SU(2) electrons at fillings 1/3, 4/5 and 11/10 of graphene's N = 2 Landau level, above a metal gate

Electrons with two degenerate flavours on the infinite plane are confined to graphene's N = 2 Landau level, with ν particles per flux quantum. Lengths are in magnetic lengths ℓ, and energies in e²/ℓ. A metal plane at distance 2 gives each charge an opposite image. The pair potential is v(r) = 1/r − 1/√(r² + 16), with transform v̂(k) = 2π(1 − exp(−4k))/k. The level's form factor is F = 1 − (3/4)x + (1/16)x², with x = k². We bound ε, the least interaction energy per particle less the uniform mean field, over all flavour states, in this projected model.

Bounds are rounded outwards: lower ones and their terms down, and upper ones (the trial states' energies) up. Gaps and percentages come from the printed numbers.

The guiding centres Rⱼ have a structure factor s = ⟨|Σⱼ exp(ik·Rⱼ)|²⟩/N ≥ 0, averaged over angles and without the mean density's peak. Write x = k² and [f] = ∫s f exp(−x/2) dx. A particle has on average aₘ = 2ν − 2(−1)ᵐ + [Lₘ] ≥ 0 partners of relative angular momentum m, with Laguerre's Lₘ(x). Swapping a pair's flavours gives −(−1)ᵐ, so the SU(2) generators' structure factor, also nonnegative, has moments [Lₘ]′ = 3 − (3/2)aₘ for even m and −3 + (1/2)aₘ for odd m. Pairs of holes can't be negative in number either, so aₘ ≥ 12 − 12/ν for odd m and 4 − 4/ν for even m. With U = (1 − (3/4)x + (1/16)x²)² v̂/(4π), ε = ε₀ + [U]/2, where ε₀ = −½∫U exp(−x/2) dx = −0.25051, rounded down. Since s ≥ 0, any W ≤ U has [W] ≤ [U], and any Y ≥ 0 has [Y] ≥ 0. A certificate is a W whose moment the constraints bound from below. Interval arithmetic proves each inequality for all x > 0.

ν = 1/3.
W = 0.06985L₀ + 0.0453L₂ + 0.04L₃ + 0.0205L₄ + 0.0028L₅ = 0.17845 − 0.3066x + 0.3163x²/2 − 0.15x³/6 + 0.0345x⁴/24 − 0.0028x⁵/120 ≤ U
Y = 0.0001L₀ ≥ 0

x | 0.5 | 1 | 1.8 | 2.5 | 4 | 7 | 9.5 | 16.3
U | 0.2730 | 0.0479 | 0.0081 | 0.0741 | 0.2499 | 0.2665 | 0.0381 | 3.585
W | 0.0617 | 0.0064 | 0.0078 | 0.0636 | 0.2266 | 0.2659 | 0.0075 | 3.558
Y | 0.0001 | 0.0001 | 0.0001 | 0.0001 | 0.0001 | 0.0001 | 0.0001 | 0.0001

So [W] − [Y]′ = 0.1854 − 0.3569ν + 0.07a₀ + 0.0453a₂ + 0.04a₃ + 0.0205a₄ + 0.0028a₅, and ε ≥ −0.25051 + 0.03321 = −0.21730.

ν = 4/5. No short certificate was found that gains much.

ν = 11/10. No short certificate was found that gains much.

Upper bounds come from Hartree–Fock states with full flavours and one partly filled. Uniform occupation f of a flavour gives its particles fε₀. Each crystal starts as named and is iterated towards self-consistency, which changes its pattern where marked. One crystal that converged poorly is left out.

State | ν = 1/3 | ν = 4/5 | ν = 11/10
uniform occupation | −0.0835 | −0.2004 | −0.2300
stripes | −0.1718 (period 5.5) | −0.2231 (period 5.5) | −0.2367 (period 6.4)
triangular Wigner crystal | −0.1637 | −0.2293 (of holes) | −0.2388
triangular crystal of 2-particle bubbles | −0.1846 | −0.2212 (of holes) | −0.2380 (relaxed to a honeycomb)
triangular crystal of 3-particle bubbles | −0.1595 | −0.2257 (of holes, relaxed to another pattern) | –

Optimized lower bounds follow, first from the pair constraints up to a given m, and last with one group of them left out.

Constraints | ν = 1/3 | ν = 4/5 | ν = 11/10 | Time
s ≥ 0 alone | −0.2506 | −0.2506 | −0.2506 | –
m ≤ 1 | −0.2506 | −0.2506 | −0.2506 | 0.04 s
m ≤ 3 | −0.2395 | −0.2506 | −0.2506 | 0.05 s
m ≤ 5 | −0.2170 | −0.2506 | −0.2506 | 0.08 s
m ≤ 7 | −0.2170 | −0.2505 | −0.2506 | 0.1 s
m ≤ 11 | −0.2168 | −0.2505 | −0.2505 | 0.2 s
m ≤ 15 | −0.2168 | −0.2505 | −0.2505 | 0.3 s
m ≤ 19 | −0.2168 | −0.2505 | −0.2505 | 0.5 s
m ≤ 19 without aₘ ≥ 0 | −0.2506 | −0.2506 | −0.2505 | –
m ≤ 19 without the flavour channel | −0.2168 | −0.2505 | −0.2505 | –
m ≤ 19 without hole pairs | – | – | −0.2506 | –

With gaps relative to the best trial energy:
At ν = 1/3, −0.2168 ≤ ε ≤ −0.1846 (17%); at maximal polarization, the pair constraints of the one partly filled flavour give ε ≥ −0.2157.
At ν = 4/5, −0.2505 ≤ ε ≤ −0.2293 (9.2%); at maximal polarization, the pair constraints of the one partly filled flavour give ε ≥ −0.2346.
At ν = 11/10, −0.2505 ≤ ε ≤ −0.2388 (4.9%); at maximal polarization, the pair constraints of the one partly filled flavour give ε ≥ −0.2392.

The first amplitudes at the relaxations' optima are uncertified, and 0 means under 0.0005. They're left out for ν = 4/5 and ν = 11/10.

m | 0 | 1 | 2 | 3 | 4 | 5 | 6 | 7
pseudopotential Vₘ | 0.342 | 0.208 | 0.212 | 0.173 | 0.126 | 0.0857 | 0.0657 | 0.0527
ν = 1/3: aₘ with pair constraints | 0 | 0.69 | 0 | 0 | 0 | 0 | 1.39 | 5.43
in the best trial state | 0 | 1.04 | 0 | 0.37 | 0 | 1.08 | 0 | 1.63